Ground-state bootstrap of a Kerr oscillator with one- and four-photon driving

A bosonic mode a has, with no cut-off on the number of quanta,
  H = a†²a² − a†a − 2(a† + a) − 0.25(a†⁴ + a⁴) − 0.25(a†²a + a†a²).
Bound its lowest eigenvalue E₀ on both sides.

Bounds, including derived ones, are rounded outwards (lower ones down, upper ones up). Widths and growth factors come from the printed numbers, and keep two significant digits.

Means are taken in a ground state, averaged over complex conjugation, so they are real. The equation of motion is
  [a, H] = −a†³ + 2a†a² − 0.5a†a − 0.25a² − a − 2
For y(m, n) = ⟨a†ᵐaⁿ⟩, stationarity is the recursion
  n y(m + 3, n − 1) + 2(m − n) y(m + 1, n + 1) − m y(m − 1, n + 3) − 0.25(m − 2n) y(m + 1, n) − 0.25(2m − n) y(m, n + 1) + 1.5n(n − 1) y(m + 2, n − 2) + (m − n)(m + n − 2) y(m, n) − 1.5m(m − 1) y(m − 2, n + 2) + 0.25n(n + 7) y(m, n − 1) − 0.25m(m + 7) y(m − 1, n) + n(n − 2)(n − 1) y(m + 1, n − 3) − m(m − 2)(m − 1) y(m − 3, n + 1) + 0.25n(n − 3)(n − 2)(n − 1) y(m, n − 4) − 0.25m(m − 3)(m − 2)(m − 1) y(m − 4, n) = 0
Some of its first cases, as ⟨[O, H]⟩ = 0, are
  O = a: −⟨a³⟩ + 2⟨a†a²⟩ − 0.25⟨a²⟩ − 0.5⟨a†a⟩ − ⟨a⟩ − 2 = 0
  O = a²: 2⟨a†a³⟩ − 0.5⟨a³⟩ − ⟨a†a²⟩ − 3⟨a²⟩ − 4.5⟨a⟩ = 0
  O = a†a²: ⟨a⁵⟩ − 2⟨a†a⁴⟩ + 2⟨a†²a³⟩ − 0.75⟨a†²a²⟩ − 3⟨a³⟩ + ⟨a†a²⟩ + 2⟨a²⟩ − 4.5⟨a†a⟩ = 0
  O = a³: 6⟨a†a⁴⟩ − 3⟨a†²a³⟩ − 0.75⟨a⁴⟩ − 1.5⟨a†a³⟩ + 3⟨a³⟩ − 9⟨a†a²⟩ − 7.5⟨a²⟩ − 6⟨a⟩ = 0
No operator lowers the ground energy, so ⟨O†[H, O]⟩ ≥ 0:
  O = a: ⟨a⁴⟩ − 2⟨a†²a²⟩ + 0.75⟨a†a²⟩ + ⟨a†a⟩ + 2⟨a⟩ ≥ 0
  O = a†: −⟨a⁴⟩ + 2⟨a†²a²⟩ − 0.75⟨a†a²⟩ + 3⟨a†a⟩ − 3⟨a⟩ − 1 ≥ 0
  O = a†a: 4⟨a⁴⟩ + 0.25⟨a†a²⟩ + 2⟨a⟩ ≥ 0
  O = a²: 2⟨a†a⁵⟩ − 4⟨a†³a³⟩ + 1.5⟨a†²a³⟩ + 3⟨a⁴⟩ + 4.5⟨a†a²⟩ ≥ 0
  O = a†²: −2⟨a†a⁵⟩ + 4⟨a†³a³⟩ − 1.5⟨a†²a³⟩ − 7⟨a⁴⟩ + 24⟨a†²a²⟩ − 11.5⟨a†a²⟩ + 24⟨a†a⟩ − 14⟨a⟩ ≥ 0

For a short certificate, H equals −8.97 + v†Gv, where the positive pivots of G's Gaussian elimination show that it is a sum of squares:
  v = (a², a†a, a†², a, a†, 1), G = [0.3465, 0.3187, −0.25, −0.2478, 0.02359, −1.064; 0.3187, 0.3903, −0.3187, −0.0126, 0.1539, −1.662; −0.25, −0.3187, 0.2632, −0.02359, −0.1435, 1.407; −0.2478, −0.0126, −0.02359, 0.6794, 0.2944, −0.8142; 0.02359, 0.1539, −0.1435, 0.2944, 0.2015, −1.0527; −1.064, −1.662, 1.407, −0.8142, −1.0527, 8.2421], pivots ≈ 0.35, 0.097, 0.0018, 0.0065, 0.0013, 0.016
So E₀ ≥ −8.97.

By themselves, squares O†O with O above degree 2 add nothing, since their leading terms can't cancel. They count in the rows that impose both ⟨O†O⟩ ≥ 0 and ⟨O†[H, O]⟩ ≥ 0. The table has the least and greatest ⟨H⟩ that the constraints allow, for all O up to a degree, from exactly checked semidefinite duals. The width between them is relative to 0.784, the best upper bound's gain over the best coherent state, whose energy is about −8.133.

constraints | free moments | lower | upper | width | seconds
squares only | 8 | −8.949 | none | — | 0.01
both, degree 2 | 9 | −8.949 | 0.153 | 12 | 0.02
both, degree 3 | 12 | −8.929 | −7.550 | 1.8 | 0.05
both, degree 4 | 15 | −8.916843 | −8.9129 | 0.0050 | 0.06
both, degree 5 | 18 | −8.916774502 | −8.916774414 | 1.1×10⁻⁷ | 0.1

A trial state with 70 oscillator states gives E₀ ≤ −8.916774497. With constraints left out at degree 4, each bound's distance from the opposite end of the best interval, [−8.916774502, −8.916774497], grows by the factor in brackets:

restriction | lower | upper
O above degree 2 only annihilates | −8.949 (×470) | −5.588 (×860)
O above degree 2 has at most one creation operator | −8.949 (×470) | −5.941 (×770)
⟨O†[H, O]⟩ ≥ 0 only to degree 3, stationarity kept | −8.91690 (×1.8) | −8.9102 (×1.7)
⟨O†O⟩ only to degree 3 | −8.9250 (×120) | −8.696 (×57)

With ⟨H⟩ at most the trial state's energy, the constraints bound other means, beside uncertified values.

mean of | certified at degree 4 | an optimum with squares only
a†a | [3.59986, 3.60007] | 3.60
a†²a² | [14.46436, 14.46535] | 14.05
a† + a | [3.75191, 3.75206] | 3.65
a†² + a² | [7.27264, 7.27337] | 6.79

The best coherent state, rounded to a = 1.9, gives E₀ ≤ −8.123. The ratio ⟨a†²a²⟩/⟨a†a⟩² is in [1.1160, 1.1163], so the quanta are bunched. The variance of i(a† − a) is in [0.9263, 0.9275], below the vacuum's 1.